Bounds on the magnetization of the extended Hubbard model of poly(thieno[3,2-b]thiophene-2,5-diyl)

An infinite chain of C6H2S2 units is modelled by one π orbital on each of the sites A, B, D, E, G, L (carbon); C, F (sulfur). Each cell's bonds, with the far end's cell offset in brackets, are of six types:
  α: A–B, G–L, with t = 2.6
  β: D–E, with t = 2.6
  γ: B–D, E–G, with t = 2.2
  δ: L–A(1), with t = 2.2
  ζ: A–C, F–L, with t = 1.7
  θ: C–E, D–F, with t = 1.7
Coordination numbers are 3 for A, D, E and L, and 2 for B, C, F and G.

  H = Σ_bonds [−t T_ij + V q_i q_j] + Σ_sites (U/2) q_i²,

with T_ij = Σ_σ (c†_iσ c_jσ + h.c.) and q_i = n_i − Z_i. Here V = 2 and U = 8; Z = 1 on A, B, D, E, G and L; Z = 2 on C and F. Energies are in eV. There are n = 5/4 electrons per site, or 10 per cell. Let m be twice the total Sᶻ per site, and e(m) the lowest energy per site at that m. How large can m be in a ground state, with and without a field term −b m?

Bounds are rounded outwards (lower ones down, upper ones up), and the lines' intercepts down. Percentages come from the printed numbers, and the percentage of saturation is rounded up.

Lower bounds come from Anderson's argument. In a symmetry-averaged state equivalent terms have equal means, so one cell of H − μ Σ q_i − 2bSᶻ has the same mean as any cluster operator h with the same total coefficient for each type of term. That mean is at least the lowest level of h over all particle numbers, or the sum of these if several clusters share h. The equivalent sites are A ~ L, B ~ G, C ~ F and D ~ E. The coefficients are optimized on the sites B0 D0 E0 F0 (I) and F0 G0 L0 A1 (II), and then on B0 D0 E0 F0 G0 L0 A1, there with T_ij and S_i·S_j allowed on further pairs (S_i the spin at i), in 4 s a point. Sites are named by position, so B1 is site B of cell 1. Upper bounds are from matrix-product states of bond dimension up to 56. The gap between the two is given relative to the energy 1.645 that the lowest trial state gains over uncorrelated sites, filled at random so as to minimize just the on-site terms. These have energy 0.

At m = 1/8, with sites numbered from 1 as listed, the coefficients on four sites, at μ = 0.65 and b = 1.13, round to
  h on I = −2.6 T_23 − 4.4 T_12 − 3.4 T_24 + 3.49 q_1² + 4.12 q_4² + 8.18 q_2² − 0.18 q_3² + 2 q_2 q_3 + 4 q_1 q_2 + 4 q_2 q_4 − 0.56 q_1 − 0.56 q_4 − 1.24 q_2 − 0.06 q_3 − 1.49 Sᶻ_1 − 1.82 Sᶻ_4 − 4.75 Sᶻ_2 + 0.23 Sᶻ_3.
  h on II = −5.2 T_23 − 2.2 T_34 − 3.4 T_13 + 8.11 q_3² − 0.11 q_4² + 4.51 q_2² + 3.88 q_1² + 4 q_2 q_3 + 2 q_3 q_4 + 4 q_1 q_3 − 1.25 q_3 − 0.05 q_4 − 0.74 q_2 − 0.74 q_1 − 4.97 Sᶻ_3 + 0.45 Sᶻ_4 − 3.03 Sᶻ_2 − 2.7 Sᶻ_1.
With 0, 1, 2, … electrons the lowest levels are about 44.95, 16.78, 2.16, −5.85, −8.359, −8.370, −8.368, −2.57, 15.63 on I; 45.55, 16.95, 2.45, −6.71, −8.946, −8.949, −8.946, −2.56, 16.47 on II. The proved minima give e ≥ [−8.3699 − 8.9493 + 1.13]/8 ≥ −2.024.

At m = 5/8, the coefficients on four sites, at μ = 0.82 and b = 2.99, round to
  h on I = −2.6 T_23 − 4.4 T_12 − 3.4 T_24 + 3.69 q_1² + 3.52 q_4² + 8.78 q_2² − 0.78 q_3² + 2 q_2 q_3 + 4 q_1 q_2 + 4 q_2 q_4 − 0.88 q_1 − 1.45 q_4 − 0.91 q_2 − 0.73 q_3 − 5.4 Sᶻ_1 − 6.19 Sᶻ_4 − 8.81 Sᶻ_2 − 3.15 Sᶻ_3.
  h on II = −5.2 T_23 − 2.2 T_34 − 3.4 T_13 + 8.64 q_3² − 0.64 q_4² + 4.31 q_2² + 4.48 q_1² + 4 q_2 q_3 + 2 q_3 q_4 + 4 q_1 q_3 − 0.96 q_3 − 0.68 q_4 − 0.76 q_2 − 0.19 q_1 − 9.39 Sᶻ_3 − 2.57 Sᶻ_4 − 6.56 Sᶻ_2 − 5.77 Sᶻ_1.
The levels are about 45.19, 14.81, 0.23, −7.14, −10.209, −10.221, −10.223, −5.77, 15.17 on I; 47.01, 15.99, −0.08, −8.03, −10.792, −10.799, −10.800, −5.79, 15.91 on II. The proved minima give e ≥ [−10.2226 − 10.8000 + 2.99 × 5]/8 ≥ −0.760. A separate certificate, not shown, has less rounded coefficients, and its own minima over all particle numbers give −0.758.

The table's other lower bounds, including all those on 7 sites, come from separate certificates that are not shown. Unless stated otherwise, what follows uses the better lower bound in each row. Full polarization is m = 3/4. Each certificate holds at every m, as a line of slope b below e(m).
m | lower bound, 4 sites | lower bound, 7 sites | upper bound | gap | the better bound's line
0 | −2.109 | −1.762 | −1.645 | 7.1% | −1.762
1/8 | −2.024 | −1.672 | −1.523 | 9.1% | −1.824 + 1.212m
1/4 | −1.859 | −1.483 | −1.341 | 8.6% | −2.014 + 2.122m
3/8 | −1.495 | −1.207 | −1.095 | 6.8% | −2.086 + 2.342m
1/2 | −1.128 | −0.899 | −0.833 | 4.0% | −2.163 + 2.528m
5/8 | −0.758 | −0.582 | −0.545 | 2.2% | −2.176 + 2.549m
3/4 | −0.373 | −0.258 | −0.255 | 0.18% | –
At full polarization any large enough b will do, so no line is listed.

Without a field, no line may lie above a trial energy at the ground state's m. Here the state with m = 0 reaches −1.645, so m ≤ (−1.645 + 1.824)/1.212 ≤ 0.15. That is 20% of saturation at most. By convexity and spin reversal e(0) is the minimum, so full polarization costs at least −0.258 + 1.645 = 1.387 and at most −0.255 + 1.762 = 1.507 eV per site. To beat the state with m = 1/2, saturation needs b ≥ (−0.258 + 0.833)/0.25 ≥ 2.300.

In a field, m minimizes e − bm. A line a + sm and a trial value Φ of e − bm then require a + (s − b)m ≤ Φ.
  At b = 0.5 the state with m = 0 reaches −1.645, so m ≤ (−1.645 + 2.014)/(2.122 − 0.5) ≤ 0.23.
  At b = 1 the state with m = 1/8 reaches −1.648, so m ≤ (−1.648 + 2.014)/(2.122 − 1) ≤ 0.33.
  At b = 1.5 the state with m = 1/4 reaches −1.716, so m ≤ (−1.716 + 2.163)/(2.528 − 1.5) ≤ 0.44.
  At b = 2 the state with m = 3/8 reaches −1.845, so m ≥ (−1.845 + 1.762)/(0 − 2) ≥ 0.04 and m ≤ (−1.845 + 2.163)/(2.528 − 2) ≤ 0.61.

Convexity also brackets the field that holds a given m between chords (lower limits under 0.01 are left out):
  m = 1/8: b ≤ (−0.833 + 1.672)/0.375 ≤ 2.24
  m = 1/4: b ≥ (−1.483 + 1.645)/0.25 ≥ 0.64 and b ≤ (−0.255 + 1.483)/0.5 ≤ 2.46
  m = 3/8: b ≥ (−1.207 + 1.523)/0.25 ≥ 1.26 and b ≤ (−0.255 + 1.207)/0.375 ≤ 2.54
  m = 1/2: b ≥ (−0.899 + 1.341)/0.25 ≥ 1.76 and b ≤ (−0.255 + 0.899)/0.25 ≤ 2.58
  m = 5/8: b ≥ (−0.582 + 1.095)/0.25 ≥ 2.05 and b ≤ (−0.255 + 0.582)/0.125 ≤ 2.62